TM gap above band 3 of a hexagonal photonic crystal of round rods, with plane group p6mm

Light in the plane of an infinite crystal obeys −∇²E = (2πν)² εE, for the field perpendicular to the plane, where ν is 1 over the vacuum wavelength. The cell is spanned by two unit vectors 120° apart. With centres in fractional coordinates, ε = 12 in discs of radius 0.07 centred at (0, 0.35), (0, 0.65), (0.35, 0), (0.35, 0.35), (0.65, 0) and (0.65, 0.65); and ε = 1 elsewhere. Bound max ν₃(k) and min ν₄(k) over the Brillouin zone.

Bounds, including that on |k|, are rounded outwards (lower ones down, upper ones up). So are the percentages that bound gap/midgap, which come from the printed bounds on ν.

Wave vectors are listed in the reciprocal basis, so exp(2πi G·r) is periodic for integers G = (h, j), and |G|² = (4/3)[h² + hj + j²]. The discs fill f = 6×π×0.07²/(√3/2) ≈ 0.10665 of the cell. So ε has mean 2.173 and Fourier coefficients 11 × f F S, where F = 2J₁(x)/x at x = 2π|G| × radius, and S is the mean of exp(−2πi G·r) over the centres. These are the first few, with each entry calculated from unrounded values:

G | G² | x | F | S | coefficient
(1, 0) | 4/3 | 0.51 | 0.968 | −0.059 | −0.066
(1, 1) | 4 | 0.88 | 0.906 | −0.495 | −0.526
(2, 0) | 16/3 | 1.02 | 0.876 | 0.127 | 0.131
(2, 1) | 28/3 | 1.34 | 0.791 | 0.018 | 0.017
(3, 0) | 12 | 1.52 | 0.737 | 0.967 | 0.836
(2, 2) | 16 | 1.76 | 0.660 | −0.476 | −0.368
(3, 1) | 52/3 | 1.83 | 0.636 | −0.149 | −0.111

Write [g] for a function's matrix in the kept plane waves. Ritz's method, with [ε], gives upper bounds. By Cauchy–Schwarz, multiplication by a positive g is at least the operator that is [1/g]⁻¹ on those waves and 0 on the rest. Apply that to g = c − ε, with a constant c > 12. The omitted waves then decouple and see ε = c. So replacing [ε] by c − [1/g]⁻¹ gives lower bounds, so long as each omitted wave has |k + G|² ≥ cν².

Symmetry and time reversal leave 1/12 of the zone, a triangle with corners Γ = (0, 0), M = (1/2, 0) and K = (1/3, 1/3). There |k| ≤ 0.6667, so c = (least omitted |G| − 0.6667)²/0.77², rounded down, serves up to ν = 0.77. Where a coarse search puts the edges:

waves | next G² | c | ν₃ at Γ | ν₄ at Γ | time
13 | 16/3 | 4.55 | ≤ 0.677, no lower bound | ≤ 0.730, no lower bound | 5 ms
43 | 52/3 | 20.6 | [0.551, 0.638] | [0.585, 0.666] | 12 ms
121 | 48 | 66.1 | [0.6116, 0.6189] | [0.6423, 0.6490] | 39 ms
349 | 388/3 | 193 | [0.6163, 0.6179] | [0.6466, 0.6483] | 0.4 s

With 349 waves, the symmetry points and corners have:

k | vacuum ν² | ν₃ | ν₄
Γ | 0, 4/3 (×6) | [0.616, 0.618] | [0.646, 0.649]
M | 1/3 (×2), 1 (×2) | [0.562, 0.564] | [0.654, 0.657]
K | 4/9 (×3), 16/9 (×3) | [0.439, 0.441] | [0.717, 0.720]

The quadratic form is convex in k. So on a triangle, the top Ritz value in the centre's three lowest states is greatest at a corner, and bounds ν₃ from above. Five triangles give ν₃ ≤ 0.6297:

corners | its ν there
Γ, (1/8, 0), (1/12, 1/12) | 0.6297, 0.6042, 0.5974
(1/12, 1/12), (1/4, 0), (1/6, 1/6) | 0.5971, 0.5931, 0.5502
(1/8, 0), (1/4, 0), (1/12, 1/12) | 0.6039, 0.5843, 0.5972
(1/6, 1/6), M, K | 0.5536, 0.5944, 0.4501
(1/4, 0), M, (1/6, 1/6) | 0.5888, 0.5709, 0.5564

For ν₄, take the lower-bound form, replace it by its tangent in k at the centre, and add a large penalty, of rank three, on its own three lowest states there. The least eigenvalue is then at most ν₄², and concave in k, so it's least at a corner. Five triangles give ν₄ ≥ 0.6331:

corners | its ν there
Γ, (1/4, 0), (1/12, 1/12) | 0.6331, 0.6507, 0.6578
(1/12, 1/12), (1/4, 0), (1/6, 1/6) | 0.6578, 0.6488, 0.6770
(1/6, 1/6), (1/3, 1/12), K | 0.6763, 0.6606, 0.7112
(1/4, 0), M, (1/6, 1/6) | 0.6517, 0.6411, 0.6717
(1/3, 1/12), M, K | 0.6625, 0.6349, 0.7097

Now bisect the worst cell repeatedly, each half keeping its parent's bound if that is better.

triangles | max ν₃ ≤ | min ν₄ ≥ | gap/midgap ≥ | time
1 + 1 | 0.6919 | 0.5970 | not proved | 0.1 s
5 + 5 | 0.6297 | 0.6331 | 0.5% | 0.8 s
20 + 20 | 0.6179 | 0.6466 | 4.5% | 3.0 s

So 0.6179 < ν < 0.6466 has no TM mode. Conversely ν₃ ≥ 0.6163 at Γ and ν₄ ≤ 0.6483 there too, which encloses both edges and limits the ratio to 5.1%. Before rounding, the cutoff's uncertainty in those two levels makes up nearly all of the enclosures' combined width. Those two Ritz states hold 83% and 82% of their electric energy where ε = 12.

TE modes fill this gap: band 2 runs from below 0.53 at M to above 0.769 at Γ.

With 151 waves and other sizes:

radius | max ν₃ | min ν₄
0.055 | [0.700, 0.714] | [0.732, 0.746]
0.065 | [0.637, 0.647] | [0.668, 0.678]
0.075 | [0.585, 0.593] | [0.615, 0.623]
0.085 | [0.542, 0.550] | [0.571, 0.579]